Two-sided Dirac bounds for a muon bound to a Gaussian Ba nucleus

In the continuum in three dimensions (ħ = c = 1, unit mass), the radial Dirac equations are G′ + κG/r = (1 + E − V)F and F′ − κF/r = (1 − E + V)G, with V = −0.409 erf(0.48r)/r. This models a fixed nucleus with Z = 56, with rounded parameters and no other forces, and mc² is taken as 105.7 MeV. Bound the lowest level above −1 for κ = −3 (3d5/2), κ = 2 (3d3/2) and κ = −4 (4f7/2). Errors are relative to the binding energy 1 − E.

Bounds are rounded outwards (lower ones down, upper ones up). Errors come from the printed numbers.

Eliminating F shows that Q = ∫[(G′ + κG/r)²/(1 + E − V) + (1 − E + V)G²] dr vanishes on an eigenfunction. Its denominator is positive for E > −1, as V ≤ 0. Completing the square with any guess y(r) for −F/G gives Q ≥ ∫(1 + y²)(L − E)G² dr, where L = V + (1 − y² + y′ − 2κy/r)/(1 + y²). So E ≥ inf L. Since Q falls as E rises, any G with Q < 0 at a trial energy under 1 puts a level below it (Talman's minimax). Averages are taken in G². From a simple start, and with coefficients from convex optimization, each step adds the term that does best and can be rounded and proved in interval arithmetic, with near ties going to the shorter formula. A few of the others, picked by rank, are compared with it, using unrounded and uncertified optima. The tables give L at a few radii, the lower bound's error, and the time to round and prove it. Errors are measured from the middle of a validated node count's interval.

Take κ = −3 (3d5/2). As V ≥ −0.409/r, E ≥ √(1 − (0.409/3)²) ≥ 0.99066302 (0.0082%).
1. With y = 0.0684864, y′ + 6y/r = 0.4109184/r and L ≥ 0.99066302, tightest at r = ∞.
A node count gives 0.9906637893 < E < 0.9906637894.
step | L(8) | L(16) | L(24) | L(35) | L(50) | error | time
1 | 0.99066303 | 0.99066302 | 0.99066302 | 0.99066302 | 0.99066302 | 0.0082% | 20 ms
G = r³ e^(−0.14r) has ⟨V⟩ ≈ −0.019085842 and ⟨0.14²/(1.9906668 − V)⟩ ≈ 0.009752618, whose sum is below −0.0093332, so E ≤ 0.9906668 (0.032%). G = r^2.99 e^(−0.137r) has ⟨V⟩ ≈ −0.01873938089 and ⟨(0.01/r + 0.137)²/(1.99066386 − V)⟩ ≈ 0.00940323437, whose sum is below −0.00933614, so E ≤ 0.99066386 (0.00076%). The Schrödinger equation gives about 0.9907073, rest mass included, which these bounds exclude even without the node count.

Take κ = 2 (3d3/2).
1. With y = −2.26/r + 0.06, y′ − 4y/r = 11.3/r² − 0.24/r and L ≥ 0.99015, tightest at r ≈ 20.
2. Adding r/(1 + r) removes 99% of the error. That gain would be 99% as large with 1/(2 + r). With y = −1.79/r − 0.6483 + 0.71712r/(1 + r), y′ − 4y/r = 8.95/r² + 2.5932/r − 0.71712(3 + 4r)/(1 + r)² and L ≥ 0.9905712, tightest at r ≈ 19.
3. Adding r/√(100 + r²) removes 72% of the error. That gain would be 96% as large with r/(10 + r). With y = −1.768/r − 0.6695 + 0.73672r/(1 + r) + 0.001586r/√(100 + r²), y′ − 4y/r = 8.84/r² + 2.678/r − 0.73672(3 + 4r)/(1 + r)² − 0.006344(75 + r²)/(100 + r²)^(3/2) and L ≥ 0.9905745, tightest at r ≈ 5.3, 13 and 30.
A node count gives 0.9905757815 < E < 0.9905757816.
step | L(8) | L(15) | L(24) | L(35) | L(50) | error | time
1 | 0.99418 | 0.99037 | 0.99023 | 0.99064 | 0.99110 | 4.5% | 0.1 s
2 | 0.9906206 | 0.9905733 | 0.9905723 | 0.9905751 | 0.9905766 | 0.049% | 0.3 s
3 | 0.9905797 | 0.9905746 | 0.9905746 | 0.9905746 | 0.9905748 | 0.014% | 0.4 s
G = r³ e^(−0.14r) has ⟨V⟩ ≈ −0.019085842 and ⟨(5/r − 0.14)²/(1.990577 − V)⟩ ≈ 0.009662755, whose sum is below −0.009423, so E ≤ 0.990577 (0.013%). G = r^2.94 e^(−0.137r) has ⟨V⟩ ≈ −0.01905791157 and ⟨(4.94/r − 0.137)²/(1.99057586 − V)⟩ ≈ 0.00963376691, whose sum is below −0.00942414, so E ≤ 0.99057586 (0.00083%).

Take κ = −4 (4f7/2). As V ≥ −0.409/r, E ≥ √(1 − (0.409/4)²) ≥ 0.99475873331 (0.000018%).
1. With y = 0.0512594 − 0.0000000750907r/(5 + r), y′ + 8y/r = 0.4100752/r − 0.0000000750907(45 + 8r)/(5 + r)² and L ≥ 0.9947587331, tightest at r ≈ 39.
A node count gives 0.9947587342 < E < 0.9947587343.
step | L(20) | L(29) | L(42) | L(59) | L(80) | error | time
1 | 0.9947587343 | 0.9947587333 | 0.9947587331 | 0.9947587333 | 0.9947587335 | 0.000022% | 0.1 s
G = r⁴ e^(−0.1r) has ⟨V⟩ ≈ −0.010224999 and ⟨0.1²/(1.9947626 − V)⟩ ≈ 0.004987580, whose sum is below −0.0052374, so E ≤ 0.9947626 (0.074%). G = r^3.97 e^(−0.102r) has ⟨V⟩ ≈ −0.010508311360 and ⟨(0.03/r + 0.102)²/(1.99475874 − V)⟩ ≈ 0.005267049660, whose sum is below −0.00524126, so E ≤ 0.99475874 (0.00011%).

Without the node counts, the best bounds above put E(2) − E(−3) between −0.00945 and −0.00921 MeV, which fixes the sign of this spin–orbit splitting, and E(−4) − E(2) between 0.44212 and 0.44228 MeV.